Bounds on ground-state correlations in the ionic Hubbard model on the chain of corner-sharing tetrahedra at n = 1

Spin-½ electrons move on an infinite one-dimensional lattice with sites A, B and C in each cell. Each cell's bonds, with the far end's cell offset in brackets, are of three types:
  α: A–B, A–C, B–A(1), C–A(1)
  β: B–C
  γ: A–A(1)
Coordination numbers are 6 for A, and 3 for B and C.

  H = −Σ_bonds t T_ij + Σ_sites [U d_i + ε n_i],

with T_ij = Σ_σ (c†_iσ c_jσ + h.c.), n_i = n_i↑ + n_i↓ and d_i = n_i↑ n_i↓. Here t = 1 and U = 6; ε = 2 on A; ε = −2 on B and C. There is n = 1 electron per site, and e is the ground-state energy per site. What can be proved about ⟨d(A0)⟩ and ⟨n(B0)⟩ and about other local means, in any ground state averaged over the translations and point symmetries of H? Sites are named by position, so B1 is site B of cell 1.

Bounds and proved ranges are rounded outwards (lower ends down, upper ends up). Percentages and ratios come from the printed numbers.

Averaging also over spin rotations changes none of the means bounded here. The state's expectation values (moments) have the given density, and obey four more kinds of constraint. Minimizing and maximizing a mean over all symmetric moments that do so is a semidefinite program, whose dual certifies the range.

Positivity: ⟨O†O⟩ ≥ 0 for every O on one bond, and for all linear combinations of the following. Operators are taken from windows: those of radius 0 to 2, counted in bonds, around the site B0 hold 1, 4 and 10 sites. The largest supplies c_i; b_i. That of radius 1 supplies S_i; {n_i, n_i²}; c_i c_i; c†_i c_j; c_i c_j; ñ_i c_j; S_i c_j; c†_i c_j c_j; S_i S_j; c†_i c_j c_k. Here a pair i, j is a bond; a triple i, j, k is any three connected sites; ñ_i = n_i − 1; b_iσ = (2n_i,−σ − 1)c_iσ; S is the spin. Adjoints and all spin components are included. Positivity is also imposed for all O on the sites A0 B0 C0 A1. These involve 517 moments and give e ≥ −1.5273.

Energy: a ground state lies below every trial state. Uncorrelated sites, filled at random so as to minimize just the on-site terms, have energy −2/3. A Hartree–Fock state in a doubled cell (local spins up to 0.35, hardly any net spin) gives e ≤ −1.3915. Matrix-product states of bond dimension 16, 40 and 100 give e ≤ −1.4924, −1.4935 and −1.4937. So the moments' energy is held below −1.4937.

Stationarity: ⟨[H, O]⟩ = 0 for every number-conserving O. A search among O of low degree gave 21 independent equations with no new moments, raising the bound to −1.5248. Of five simple examples, the two most violated without stationarity follow. We write P_ij = c†_i↑ c†_i↓ c_j↓ c_j↑ + h.c., X_ij = Σ_σ (c†_iσ c_jσ + h.c.) n_i,−σ, Y_ij = Σ_σ (c†_iσ c_jσ + h.c.)(n_i,−σ − n_j,−σ)², S_ij = ½ c†_i σ c_j + h.c. (σ being the Pauli matrices) and R_kij = c†_k↑ c†_k↓ (c_i↓ c_j↑ + c_j↓ c_i↑) + h.c.
O = Σ_σ n_i,−σ c†_iσ c_jσ − h.c., with i = A1, j = B1, gives after merging equivalent terms
  4⟨d(A1)⟩ − ⟨n(A1) n(B1)⟩ + 4⟨S(A1)·S(B1)⟩ + 2⟨P(A1,B1)⟩ + 8⟨X(A1,B1)⟩ − 3⟨X(B1,A1)⟩ + 3⟨Y(A1,B1)⟩ + ⟨X(A1,A2)⟩ − 0.5⟨n(A1) T(B1,C1)⟩ + 2⟨S(A1)·S(B1,C1)⟩ + ⟨R(A1,B1,C1)⟩ − 0.5⟨n(A1) T(B1,A2)⟩ + 2⟨S(A1)·S(B1,A2)⟩ + ⟨R(A1,B1,A2)⟩ − 0.5⟨n(A1) T(A0,B1)⟩ + 2⟨S(A1)·S(A0,B1)⟩ + ⟨R(A1,A0,B1)⟩ − 0.5⟨n(A1) T(B0,B1)⟩ + 2⟨S(A1)·S(B0,B1)⟩ + ⟨R(A1,B0,B1)⟩ − 0.5⟨n(A1) T(C0,B1)⟩ + 2⟨S(A1)·S(C0,B1)⟩ + ⟨R(A1,C0,B1)⟩ = 0.
Without stationarity, the moments found at the lowest and highest ⟨d(A0)⟩ make it −0.88 and 0.85.
O = Σ_σ c†_iσ c_jσ − h.c., with i = B1, j = A1, gives after merging equivalent terms
  −2⟨n(A1)⟩ + 2⟨n(B1)⟩ − 4⟨T(A1,B1)⟩ − 6⟨X(A1,B1)⟩ + 6⟨X(B1,A1)⟩ + ⟨T(B1,C1)⟩ − ⟨T(A1,A2)⟩ + ⟨T(A0,B1)⟩ + ⟨T(B0,B1)⟩ + ⟨T(C0,B1)⟩ = 0.
From the best trial state's unrounded means these terms are about −1.19, 2.41, −2.80, −0.97, 3.19, 0.41, −0.56, −0.09, −0.20 and −0.20, which cancel to two decimals. Without stationarity, the moments found at the lowest and highest ⟨d(A0)⟩ make it 0.88 and −0.87.

Stability: the state is a ground state of H − μN for some chemical potential μ, so ⟨O†[H − μN, O]⟩ ≥ 0. This is imposed for linear combinations of one-site operators from the window of radius 1. Since μ is unknown, they have to conserve N. For Hermitian O it is the sum rule ⟨[O, [H, O]]⟩ ≥ 0:
  O = d(A0) gives 4⟨X(A0,B0)⟩ + 2⟨X(A0,A1)⟩ ≥ 0;
  O = n(A0) gives 4⟨T(A0,B0)⟩ + 2⟨T(A0,A1)⟩ ≥ 0.

The table has the proved ranges as constraints are added, and then as some are weakened again.
constraints | ⟨d(A0)⟩ | ⟨n(B0)⟩ | seconds
single bonds and energy | 0.0000 to 0.5507 | 0.752 to 1.444 | <0.1
positivity and energy | 0.0102 to 0.0749 | 1.119 to 1.256 | 4
+ stationarity | 0.0245 to 0.0559 | 1.158 to 1.218 | 4
+ stability | 0.0245 to 0.0559 | 1.158 to 1.218 | 4
all four, with the mean-field ceiling −1.3915 | 0.0145 to 0.0983 | 1.100 to 1.253 | 3
no energy ceiling | 0.0000 to 0.8712 | 0.594 to 1.400 | 3
no energy ceiling and no stability | 0.0000 to 0.9774 | 0.511 to 1.452 | 3
For ⟨d(A0)⟩, stationarity narrows the range by 51%. With no ceiling it is 28 times as wide, and there stability cuts 11% of the range. For ⟨n(B0)⟩, stationarity narrows the range by 56%. With no ceiling it is 13 times as wide, and there stability cuts 14% of the range.

With all constraints, the proved ranges are these, beside uncertified values.
mean | bonds apart | proved range | best trial state | mean field
⟨n(B0)⟩ | 0 | 1.158 to 1.218 | 1.203 | 1.228
⟨n(A0)⟩ | 0 | 0.565 to 0.683 | 0.593 | 0.544
⟨d(A0)⟩ | 0 | 0.0245 to 0.0559 | 0.0390 | 0.0741
⟨d(B0)⟩ | 0 | 0.175 to 0.238 | 0.223 | 0.255
⟨T(A0,A1)⟩ | 1 | 0.326 to 0.754 | 0.557 | 0.608
⟨T(B0,C0)⟩ | 1 | 0.253 to 0.496 | 0.407 | 0.456
⟨T(A0,B0)⟩ | 1 | 0.604 to 0.742 | 0.701 | 0.699
⟨S(A0)·S(A1)⟩ | 1 | −0.156 to 0.039 | −0.034 | −0.032
⟨S(A0)·S(B0)⟩ | 1 | −0.208 to −0.051 | −0.091 | −0.044
⟨S(B0)·S(C0)⟩ | 1 | −0.042 to 0.157 | 0.131 | 0.114
⟨n(A0) n(B0)⟩ | 1 | 0.632 to 0.732 | 0.660 | 0.599
⟨n(A0) n(A1)⟩ | 1 | 0.249 to 0.450 | 0.314 | 0.241
⟨n(B0) n(C0)⟩ | 1 | 1.306 to 1.432 | 1.394 | 1.436
⟨P(A0,B0)⟩ | 1 | 0.024 to 0.045 | 0.036 | 0.053
⟨P(B0,C0)⟩ | 1 | −0.025 to 0.007 | −0.012 | −0.020
⟨P(A0,A1)⟩ | 1 | −0.007 to 0.064 | 0.018 | 0.038

The sign of the spin correlation is antiferromagnetic for ⟨S(A0)·S(B0)⟩, and left open for ⟨S(A0)·S(A1)⟩ and ⟨S(B0)·S(C0)⟩. The ranges prove, for instance, ⟨n(B0)⟩ > ⟨n(A0)⟩, ⟨d(B0)⟩ > ⟨d(A0)⟩, ⟨T(A0,B0)⟩ > ⟨T(B0,C0)⟩ and ⟨S(B0)·S(C0)⟩ > ⟨S(A0)·S(B0)⟩. They exclude the mean-field value of 9 of these means. The energy itself is known to 3.8% of the 0.8270 gained over the uncorrelated sites: −1.5248 ≤ e ≤ −1.4937.